Conditions for an energy difference from 2-RDM bounds: 8 electrons in 7 orbitals of uracil with its C4–H10 bond stretched to 1.25 Å

Uracil (C₄H₄N₂O₂, SMILES O=c1cc[nH]c(=O)[nH]1, with its heavy atoms numbered from the left), with its C4–H10 bond stretched from 1.08 to 1.25 Å. Bond lengths in Å: C3–C4 1.34; C4–N5 1.36. We keep 8 electrons in 7 localized RHF/6-31G orbitals, and freeze the other 50. Filled in the mean field: 1 = σ(C4–N5), 2 = σ(C4–H10), 3 = p(N5), 4 = π(C3–C4). Empty: 5 = π*(C3–C4), 6 = σ*(C4–H10), 7 = σ*(C4–N5).

H = Σ h_pq E_pq + ½ Σ (pq|rs)(E_pq E_rs − δ_qr E_ps), where E_pq = a_p†a_q + b_p†b_q, and a and b annihilate up and down electrons. Our bounds are for this finite model, defined by these rounded integrals, with h_pq = h_qp, (pq|rs) = (qp|rs) = (rs|pq) and all others zero. Repulsion integrals under 15 were replaced by their mean field. All energies are in millihartree.
h11 = −4308, h22 = −3333, h33 = −3230, h44 = −2741, h55 = −2752, h66 = −2603, h77 = −3118, h12 = −116, h16 = −54, h17 = −9, h26 = −465, h27 = −121, h34 = −218, h35 = −24, h45 = 471, h67 = −1
(11|11) = 785, (11|22) = 391, (11|33) = 547, (11|44) = 337, (11|55) = 429, (11|66) = 393, (11|77) = 706, (22|22) = 643, (22|33) = 274, (22|44) = 331, (22|55) = 400, (22|66) = 612, (22|77) = 423, (33|33) = 585, (33|44) = 256, (33|55) = 323, (33|66) = 271, (33|77) = 511, (44|44) = 440, (44|55) = 437, (44|66) = 326, (44|77) = 358, (55|55) = 485, (55|66) = 395, (55|77) = 455, (66|66) = 629, (66|77) = 427, (77|77) = 696
(13|13) = 54, (15|15) = 17, (16|16) = 15, (17|17) = 168, (25|25) = 28, (26|26) = 163, (27|27) = 22, (35|35) = 43, (37|37) = 24, (45|45) = 122, (56|56) = 20, (57|57) = 28, (67|67) = 24
(11|17) = −56, (11|26) = 104, (11|27) = 36, (11|34) = 37, (11|35) = 34, (11|45) = −102, (22|12) = 17, (22|16) = 27, (22|17) = 80, (22|26) = 16, (22|34) = 32, (22|35) = −36, (22|45) = −101, (33|17) = −117, (33|26) = 49, (33|27) = 25, (33|35) = 89, (33|45) = −54, (44|17) = 58, (44|26) = 71, (44|35) = −45, (44|45) = 25, (44|67) = −19, (55|17) = 65, (55|26) = 101, (55|34) = 19, (55|35) = −39, (55|45) = −31, (66|16) = 23, (66|17) = 83, (66|34) = 31, (66|35) = −35, (66|45) = −98, (77|17) = −21, (77|26) = 119, (77|27) = 24, (77|34) = 35, (77|35) = 23, (77|45) = −108
(13|37) = −25, (13|57) = −26, (14|57) = −15, (15|57) = 17, (16|67) = 15, (17|26) = 39, (17|35) = −63, (17|45) = −31, (24|25) = −19, (24|56) = −15, (25|56) = 22, (26|45) = −38, (27|67) = 20, (34|45) = −30, (47|57) = −16

Let Δ be the energy of the lowest triplet with 8 electrons less that of the lowest singlet with 8, which is a spin gap within these orbitals. The difference of two lower bounds only estimates Δ. A rigorous window takes each lower bound against the other state's upper bound, so its width is the sum of the two gaps. Which conditions narrow it? The variational 2-RDM (two-electron reduced density matrix) lower bound, or bootstrap, is a semidefinite program. Its unknowns are the one- and two-body moments (expectation values), and it minimizes ⟨H⟩ under conditions that the true state meets. The moments that it finds, the minimizer, need not be those of any state. They can be taken real, and averaged over spin rotations and the changes of orbitals' signs that leave H unchanged. For an open shell, averaging over rotations makes the program smaller but the bound weaker. We start with the sum rules ⟨N⟩ = 8, ⟨E_pq N⟩ = 8⟨E_pq⟩ and ⟨S²⟩ = 0 for the singlet, or ⟨N⟩ = 8, ⟨E_pq N⟩ = 8⟨E_pq⟩ and ⟨S²⟩ = 2 for the triplet, and with ⟨O†O⟩ ≥ 0 for every O that removes two electrons (the P condition), adds two (Q) or moves one (G). At each step we try further conditions, going on to larger ones, up to a limit, if none gains much. We shortlist them by their results, and from that list keep for both states the cheapest that narrows the window at least nine tenths as much as the best. Where a cost differs between the states we give the larger.

For orbital 1, say, α1 = a1†a1, β1 = b1†b1, α1′ = 1 − α1, n1 = E11, m1 = 2 − n1, q1 = n1 − 1, S1 is its spin, and z1, s1 and d1 project on zero, single and double occupation. Numbers are computed in floating point unless they are called proved. Proved bounds are rounded outwards. Unproved energies and gains can be off by 1 in their last digit, as we round them so that they add up. Working uses the printed numbers, an expectation value given without working uses the unrounded moments, and a 0 may be a small number rounded.

The upper bounds come from trial states. Their main configurations are given as the number of electrons in each orbital, with their weights rounded down.
With 8 electrons, the lowest singlet eigenvector is at −16401.183, with 2222000 94.9%, 2220200 2.2%, 2022020 1.2%, 0222002 0.41%, 1212101 0.40%, 2121110 0.20%.
With 8 electrons, the lowest triplet eigenvector is at −16163.274, with 2221100 88.2%, 2212100 8.8%, 2021120 1.1%, 0221102 0.40%, 2121110 0.27%, 2122010 0.22%.
They put Δ at 237.909.

Step 1. P, Q and G leave gaps of 3.587 and 26.434. So the difference of the two lower bounds has an error of −22.847, and the window on Δ has width 30.021.

We look at the singlet. We show a few of the moments, rounded, in units of 10⁻⁴. We mostly pick ones that differ a lot from the trial state's, or that a test below depends on.
moment | meaning | trial state | minimizer
z2 | σ(C4–H10) empty | 130 | 149
m2n5 | holes in σ(C4–H10) times electrons in π*(C3–C4) | 51 | 157
m4n6 | holes in π(C3–C4) times electrons in σ*(C4–H10) | 36 | 138
n5n6 | electrons in π*(C3–C4) times electrons in σ*(C4–H10) | 39 | 154
E52² | a pair from σ(C4–H10) to π*(C3–C4) | −340 | −704
E54² | a pair from π(C3–C4) to π*(C3–C4) | −2976 | −3061
E52E65 | electrons from σ(C4–H10) to π*(C3–C4) and from π*(C3–C4) to σ*(C4–H10) | 16 | −22
Against the trial state, the minimizer changes the terms of H that move no electrons by +5.76. Among the others, it saves most on moving a pair from π(C3–C4) to π*(C3–C4) (−1.04), then a pair from σ(C4–H10) to π*(C3–C4) (−1.02), then two electrons from σ(C4–H10) and π(C3–C4) to π*(C3–C4) and σ*(C4–H10) (−0.96).
With K = n5 + n6 + n7 electrons excited, ⟨K(K − 1)⟩/⟨K⟩ would be 1 for double excitations alone. It is 1.05 in the trial state and 1.46 in the minimizer, whose excitations come in larger bunches.

To find the numbered tests, we scan thousands of simple inequalities at the minimizer, and pick a few that it breaks, favouring short ones with a large estimated gain.

Erdahl's T2 condition is ⟨O†O + OO†⟩ ≥ 0 for any sum O of products of a creator followed by two annihilators. The three-body terms cancel.
(1) This tests the amplitude for moving an electron from σ(C4–H10) to σ*(C4–H10) with the T2 operators u = b2†a2a6, v = b1†a1a2 and w = b5†a2a5, writing (u,v) for ⟨u†v + vu†⟩.
(u,u) = ⟨α2β2′α6 + α2′β2α6′⟩ = ⟨α2′ − α2′β2′ − α2′α6 + β2′α6⟩ = 158 − 149 − 157 + 146 = −2, which is already impossible
(v,v) = ⟨α1β1′α2 + α1′β1α2′⟩ = ⟨β1′ − α1′β1′ + α1′α2′ − β1′α2′⟩ = 81 − 53 + 11 − 10 = 29
(w,w) = ⟨α2α5β5′ + α2′α5′β5⟩ = ⟨α5 − α2′α5 + α2′β5 − α5β5⟩ = 309 − 38 + 40 − 273 = 38
(u,v) = ⟨a6†b1†b2a1⟩ = 13
(u,w) = ⟨−a6†b5†b2a5⟩ = 17
(v,w) = ⟨a1†b5†b1a5⟩ = −1
For O = 4u − v − w, (O,O) = 16(−2) + 29 + 38 − 8(13) − 8(17) + 2(−1) = −207, which is impossible. The trial state gives 80. Mixing in 207/287 ≈ 72% of the trial state would repair it, so alone it can close at most that much of the gap.

We look at the triplet. The unit is now 10⁻³.
moment | meaning | trial state | minimizer
q5 | excess electrons in π*(C3–C4) | 0 | −373
s5 | π*(C3–C4) singly occupied | 995 | 607
m2n6 | holes in σ(C4–H10) times electrons in σ*(C4–H10) | 59 | 182
S2·S5 | spin correlation of σ(C4–H10) and π*(C3–C4) | 0 | 25
E62² | a pair from σ(C4–H10) to σ*(C4–H10) | −226 | −343
Against the trial state, the minimizer changes the terms of H that move no electrons by +24.17. Among the others, it saves most on moving a pair from σ(C4–H10) to σ*(C4–H10) (−19.20), then a pair from π(C3–C4) to π*(C3–C4) (−15.12), then a pair from σ(C4–N5) to σ*(C4–N5) (−11.33).

(2) The spin of π*(C3–C4) can couple to σ(C4–H10) only while that holds one electron, and S2·S5 is −¾ in a singlet and ¼ in a triplet. So S2·S5 ≤ ¼ s2.
⟨¼ s2 − S2·S5⟩ = ¼(42) − 25 = −14.5, which is impossible. The trial state gives 1.4.

(3) X = n6 − m2, the electrons in σ(C4–H10) and σ*(C4–H10) less 2, takes integer values, so X² ≥ X.
⟨X⟩ = ⟨n6 − m2⟩ = 130 − 109 = 21
⟨X²⟩ = ⟨m2 + n6 + 2 z2 + 2 d6 − 2 m2n6⟩ = 109 + 130 + 2(33) + 2(32) − 2(182) = 5
⟨½X(X − 1)⟩ = ½(5) − ½(21) = −8, which is impossible. The trial state gives 0.4.

T1 is like T2, but for products of three annihilators. Braces limit O to some orbitals. Three sets in braces give the orbitals for each of O's three factors. Doublet or quartet limits O to that spin. We can ask that a few orbitals have a positive reduced density matrix, with only the electron numbers and spins that the other orbitals can complete. Its higher moments are new unknowns, shared with any other condition on those orbitals.
A condition's cost is its number of Lagrange multipliers: one for an equation or inequality, and r(r + 1)/2 for each spin block with r rows, which makes 3724 for P, Q and G. Its gain is the rise in the bound when we add it and solve again.
To search for good orbitals for a type of condition, we estimate the gains of many choices for one state, solve with up to three of the most promising, and list the best for that state. Other candidates may just take the orbitals of a numbered test. In all we solve with 13 conditions, and list 9.
condition | cost | singlet's gain | triplet's gain | error | width
(1) alone | 1 | 0.221 | 0.000 | −23.068 | 29.800
(2) alone | 1 | 0.000 | 2.510 | −20.337 | 27.511
density matrix of {2,6} | 15 | 0.043 | 0.795 | −22.095 | 29.183
(2) for every choice of orbitals | 42 | 0.000 | 6.784 | −16.063 | 23.237
quartet T2 on {1,2,3} | 45 | 0.000 | 0.000 | −22.847 | 30.021
T2 on {1,2,5}†{2}{1,5,6} | 216 | 0.268 | 2.773 | −20.342 | 26.980
density matrices of {1,6,7}, {2,4,6} and {2,5,6} | 315 | 0.955 | 12.346 | −11.456 | 16.720
T1 on {2,6}{1,2,4}{5,6,7} | 543 | 0.830 | 10.704 | −12.973 | 18.487
T1 on {1,2}{6,7}{1,3,4,6,7} | 543 | 0.614 | 11.361 | −12.100 | 18.046
We keep the density matrices of {1,6,7}, {2,4,6} and {2,5,6}, and the gaps become 2.632 and 14.088.

Step 2. The triplet has the larger gap. The unit is now 10⁻⁴.
moment | meaning | trial state | minimizer
q5 | excess electrons in π*(C3–C4) | 1 | −3132
s5 | π*(C3–C4) singly occupied | 9951 | 6701
S1·S4 | spin correlation of σ(C4–N5) and π(C3–C4) | 0 | 61
S4·S7 | spin correlation of π(C3–C4) and σ*(C4–N5) | 1 | 177
E54² | a pair from π(C3–C4) to π*(C3–C4) | −9 | −1071

The negative eigenvalues of the whole T1 matrix, over spin orbitals, add up to −1748 in those units, with most weight on products of the orbitals 246 (8%), 127 (7%), 147 (6%) and 256 (5%). Those of T2 add up to −5069, led by 7†55 (3%), 4†26 (2%), 7†27 (2%) and 4†17 (2%).

(4) W = S1·S7 − 3 S1·S4 vanishes unless σ(C4–N5) has an unpaired electron. If only orbital 7 has one too, W ≥ −¾, and if only 4 has, W ≥ −¾. If both have, W is −½ in the quartet and ½ ± ½√13 in the doublets. So, rounding down, W ≥ −(11/8) s1.
⟨(11/8) s1 + S1·S7 − 3 S1·S4⟩ = (11/8)(140) + (−54) − 3(61) = −44.5, which is impossible. The trial state gives 40. So alone it can close at most 44.5/84.5 ≈ 53% of the gap.

(5) This tests the spins and occupations of σ(C4–N5), π(C3–C4) and σ*(C4–N5) with the T2 operators u = a4†a1a7, v = b4†a1b7 and w = b4†b1a7.
(u,u) = ⟨α1α4′α7 + α1′α4α7′⟩ = ⟨α7 + α1′α4 − α1′α7 − α4α7⟩ = 390 + 63 − 132 − 265 = 56
(v,v) = ⟨α1β4′β7 + α1′β4β7′⟩ = ⟨β7 + α1′β4 − α1′β7 − β4β7⟩ = 390 + 103 − 96 − 265 = 132
(w,w) = ⟨β1β4′α7 + β1′β4α7′⟩ = ⟨α7 + β1′β4 − β1′α7 − β4α7⟩ = 390 + 63 − 96 − 147 = 210
(u,v) = ⟨a4†b7†b4a7⟩ = −118
(u,w) = ⟨a1†b4†b1a4⟩ = −41
(v,w) = ⟨−a1†b7†b1a7⟩ = −36
For O = 4u + 3v + w, (O,O) = 16(56) + 9(132) + 210 + 24(−118) + 8(−41) + 6(−36) = −1082, which is impossible. The trial state gives 159.

We solve with 25 conditions, and list 10. From a long list like this one we also drop some at random, but never the best of all for that state.
condition | cost | singlet's gain | triplet's gain | error | width
(4) alone | 1 | 0.000 | 0.080 | −11.376 | 16.640
(5) with any coefficients | 6 | 0.000 | 0.463 | −10.993 | 16.257
density matrix of {1,4,7} | 105 | 0.078 | 1.242 | −10.292 | 15.400
density matrix of {1,5,7} | 105 | 0.124 | 1.929 | −9.651 | 14.667
quartet T2 on {1,2,3,4} | 300 | 0.000 | 0.000 | −11.456 | 16.720
T1 on {1,3,4,5,7} | 875 | 0.282 | 2.754 | −8.984 | 13.684
quartet T2 on {1,2,5,6,7} | 1275 | 0.490 | 0.013 | −11.933 | 16.217
T2 on {1,7}†{1,3,4,5}{3,4,5,7} | 1291 | 0.225 | 2.644 | −9.037 | 13.851
density matrices of {1,2,5,7} and {1,2,6,7} | 1804 | 0.961 | 5.324 | −7.093 | 10.435
T1 on {1,2,4,5,6,7} | 2695 | 0.879 | 4.407 | −7.928 | 11.434
We keep the density matrices of {1,2,5,7} and {1,2,6,7}, and the gaps become 1.671 and 8.764.

Step 3. The triplet has the larger gap.
moment | meaning | trial state | minimizer
q5 | excess electrons in π*(C3–C4) | 1 | −1692
s5 | π*(C3–C4) singly occupied | 9951 | 8205
S1·S4 | spin correlation of σ(C4–N5) and π(C3–C4) | 0 | 46
S4·S7 | spin correlation of π(C3–C4) and σ*(C4–N5) | 1 | 110
E54² | a pair from π(C3–C4) to π*(C3–C4) | −9 | −630

(6) This tests the spins and occupations of σ(C4–N5), π(C3–C4) and σ*(C4–N5) with the T2 operators u = a4†a1a7, v = b4†a1b7 and w = a3†a1a7.
(u,u) = ⟨α1α4′α7 + α1′α4α7′⟩ = ⟨α7 + α1′α4 − α1′α7 − α4α7⟩ = 268 + 43 − 97 − 188 = 26
(v,v) = ⟨α1β4′β7 + α1′β4β7′⟩ = ⟨β7 + α1′β4 − α1′β7 − β4β7⟩ = 268 + 73 − 69 − 188 = 84
(w,w) = ⟨α1α3′α7 + α1′α3α7′⟩ = ⟨α1′ − α1′α3′ − α1′α7 + α3′α7⟩ = 106 − 27 − 97 + 87 = 69
(u,v) = ⟨a4†b7†b4a7⟩ = −73
(u,w) = ⟨a4†a3α1′ − a4†a3α7⟩ = 14 − (−1) = 15
(v,w) = ⟨a7†b4†b7a3⟩ = 5
For O = 3u + 2v − w, (O,O) = 9(26) + 4(84) + 69 + 12(−73) − 6(15) − 4(5) = −347, which is impossible. The trial state gives 132.

(7) The spin of π(C3–C4) can couple to σ(C4–N5) only while that holds one electron. So S1·S4 ≤ ¼ s1.
⟨¼ s1 − S1·S4⟩ = ¼(99) − 46 = −21.25, which is impossible. The trial state gives 13.4. So alone it can close at most 21.25/34.65 ≈ 61% of the gap.

T2′ extends T2 by letting each of its two squares add its own single annihilators, on any of the same orbitals, to O.
We solve with 15 conditions, and list 10.
condition | cost | singlet's gain | triplet's gain | error | width
(7) alone | 1 | 0.000 | 0.319 | −6.774 | 10.116
(6) with any coefficients | 6 | 0.000 | 0.362 | −6.731 | 10.073
(7) for every choice of orbitals | 42 | 0.000 | 0.349 | −6.744 | 10.086
density matrix of {1,3,4,7} | 902 | 0.084 | 1.890 | −5.287 | 8.461
quartet T2 on {1,2,3,4,5} | 1275 | 0.114 | 0.000 | −7.207 | 10.321
T2 on {1,3,4,7} | 2380 | 0.020 | 0.981 | −6.132 | 9.434
T2′ on {1,3,4,7} | 2928 | 0.020 | 1.067 | −6.046 | 9.348
T2 on {2,3,4,5,6}†{4,5,6}{2,4,5,6} | 3315 | 0.307 | 1.814 | −5.586 | 8.314
all of T1 | 6958 | 0.869 | 5.662 | −2.300 | 3.904
T2 on {1,3,4,5,7}†{1,3,4,5}{1,3,4,5,7} | 8535 | 0.330 | 2.124 | −5.299 | 7.981
We keep all of T1, and the gaps become 0.802 and 3.102.

Step 4. The triplet has the larger gap.
moment | meaning | trial state | minimizer
q5 | excess electrons in π*(C3–C4) | 1 | −1156
s5 | π*(C3–C4) singly occupied | 9951 | 8742
m1n7 | holes in σ(C4–N5) times electrons in σ*(C4–N5) | 231 | 276
m3n7 | holes in p(N5) times electrons in σ*(C4–N5) | 54 | 315
E54² | a pair from π(C3–C4) to π*(C3–C4) | −9 | −411

(8) X = m1 + m3 − n7, or 4 less the electrons in σ(C4–N5), p(N5) and σ*(C4–N5), takes integer values, so X² ≥ X.
⟨X⟩ = ⟨m1 + m3 − n7⟩ = 182 + 1117 − 400 = 899
⟨X²⟩ = ⟨m1 + m3 + n7 + 2 z1 + 2 z3 + 2 d7 + 2 m1m3 − 2 m1n7 − 2 m3n7⟩ = 182 + 1117 + 400 + 2(49) + 2(10) + 2(57) + 2(58) − 2(276) − 2(315) = 865
⟨½X(X − 1)⟩ = ½(865) − ½(899) = −17, which is impossible. The trial state gives 2.5.

We solve with 5 conditions, and list 4.
condition | cost | singlet's gain | triplet's gain | error | width
density matrix of {1,3,7} | 105 | 0.000 | 0.108 | −2.192 | 3.796
density matrices of {1,4,5}, {1,4,7}, {2,3,4} and {2,3,6} | 420 | 0.029 | 0.612 | −1.717 | 3.263
density matrix of {1,3,4,7} | 902 | 0.021 | 0.799 | −1.522 | 3.084
T2 on {1,3,4,6,7}†{1,2,4}{3,4,6,7} | 8210 | 0.000 | 0.380 | −1.920 | 3.524
We keep the density matrix of {1,3,4,7}, and the gaps become 0.781 and 2.303.

For comparison, P, Q and G would leave 0.964 and 5.990 with all of T1 at a cost of 6958, or 0.129 and 3.984 with all of T2′ at a cost of 74781.

For the member of the multiplet with Sz = S, which S₊ annihilates, instead of the average over rotations, P, Q and G alone would cost 10675 and leave an energy gap of 2.362 for the triplet.

For the conditions that we kept, the Lagrange multipliers write H as a constant plus terms with nonnegative expectation values (a sum-of-squares certificate, too long to print). Rounding them and the trial states, checking in exact arithmetic and rounding the result outwards proves −16401.965 ≤ E(singlet) ≤ −16401.182 and −16165.578 ≤ E(triplet) ≤ −16163.273.
So 235.604 ≤ Δ ≤ 238.692.